Ground state of 24 particles with the Yukawa repulsion exp(−r)/r on a ring torus

24 identical classical particles lie on the torus (ρ − 1.25)² + z² = 1 (ρ is the distance from the z axis). Each of the 276 pairs adds v = exp(−r)/r, with r the straight-line distance. Enclose the lowest energy E₀ over all configurations.

Bounds are rounded outwards (lower ones down, upper ones up). Gaps come from the printed bounds.

The tangent in r² at r = 3.25 gives v ≥ 0.037282 − 0.0024003r² (rounded outwards). All points lie in a ball of squared radius 5.0625, so Σ_pairs r² ≤ 2916, and E₀ ≥ 3.2. A regular 24-gon at ρ = 2.25 has the distances 0.587, 1.165, 1.722, 2.25, 2.739, 3.182, 3.57, 3.897, 4.157, 4.347, 4.462, 4.5. Unrounded, they give v = 0.946, 0.268, 0.104, 0.0468, 0.0236, 0.0130, 0.00789, 0.00521, 0.00376, 0.00298, 0.00259, 0.00247, so E₀ ≤ 34.3.

The best of 600 numerical descents (point group D6d), with its particles grouped by place on the meridian, and with distances and energies from the unrounded positions:
particles | ρ | z | azimuths φ (°) | nearest r | Σv within
6 | 1.463 | 0.977 | 0 60 120 180 240 300 | 1.37 | 1.1929
6 | 2.205 | 0.297 | 30 90 150 210 270 330 | 1.287 | 0.3429
6 | 2.205 | −0.297 | 0 60 120 180 240 300 | 1.287 | 0.3429
6 | 1.463 | −0.977 | 30 90 150 210 270 330 | 1.37 | 1.1929
Pairs between rows add 2.6019 (1 with 2), 1.5798 (1 with 3), 1.0616 (1 with 4), 2.7702 (2 with 3), 1.5798 (2 with 4), 2.6019 (3 with 4). The total, verified and rounded up, gives E₀ ≤ 15.267.

Let K(x, x′) = Σ_m K_m(s, s′) cos m(φ − φ′), s being the place on the meridian. If each K_m is a positive semidefinite form in a few functions of s, then Σ_ij K, with i = j included, is a sum of squares. Subtracting it and sharing the one-body terms among the pairs gives E₀ ≥ 276 min [v − 2K(x, x′) + W(x) + W(x′)] with W = −K(x, x)/23. With functions adapted to the trial configuration above, a semidefinite program picks K at sampled positions, and the minimum is then bounded rigorously on small cells that cover all positions. Its dual, the relaxed optimum, is a pair distribution that no configuration need have. The table gives its (uncertified) particle count and mean z in zones cut midway between the rows above, omitting zones with under 0.01 and merging neighbours whose means nearly coincide. Gaps are relative to 24a|v′(a)| = 11.1, with a = 1.33 the median nearest distance.
functions for m = 0, 1, … | relaxed optimum | lower bound | gap | seconds
4 2 2 1 | 4.33 at 0.98, 13.99 at 0.06, 5.68 at −0.94 | 10.39 | 44% | 6.2
6 4 3 2 1 1 | 4.2 at 0.83, 7.76 at 0.7, 12.04 at −0.75 | 13.50 | 16% | 7.8
8 7 5 4 3 2 2 1 | 6.06 at 0.94, 6.39 at 0.28, 5.47 at −0.33, 6.08 at −0.94 | 15.010 | 2.3% | 6.3
12 9 8 7 6 5 4 3 3 2 1 1 | 5.23 at 0.95, 7.06 at 0.38, 6.47 at −0.42, 5.24 at −0.95 | 15.187 | 0.72% | 14
13 12 11 10 8 8 7 6 5 4 3 3 2 1 1 | 5.29 at 0.95, 6.65 at 0.39, 6.62 at −0.38, 5.44 at −0.94 | 15.199 | 0.61% | 27

A harmonic costs nothing on a thin ring where its own sum vanishes. On the trial's first row of 6, the unrounded angles give Σ_ij cos m(φ − φ′) = 0, 0, 0, 0, 0, 36, 0, 0, 0, 0, 0, 36, 0, 0 for m = 1 to 14. Of the best kernel's gap of 0.068 (with shares from unrounded values), 26% is the trial's Σ_ij K, led by m = 0 (22%) and m = 6 (4%). Passing from sampled positions to whole cells loses 31%, and the rest is pairs above the minimum.

In all, 15.199 ≤ E₀ ≤ 15.267, a gap of 0.61% against the tangent's 109%.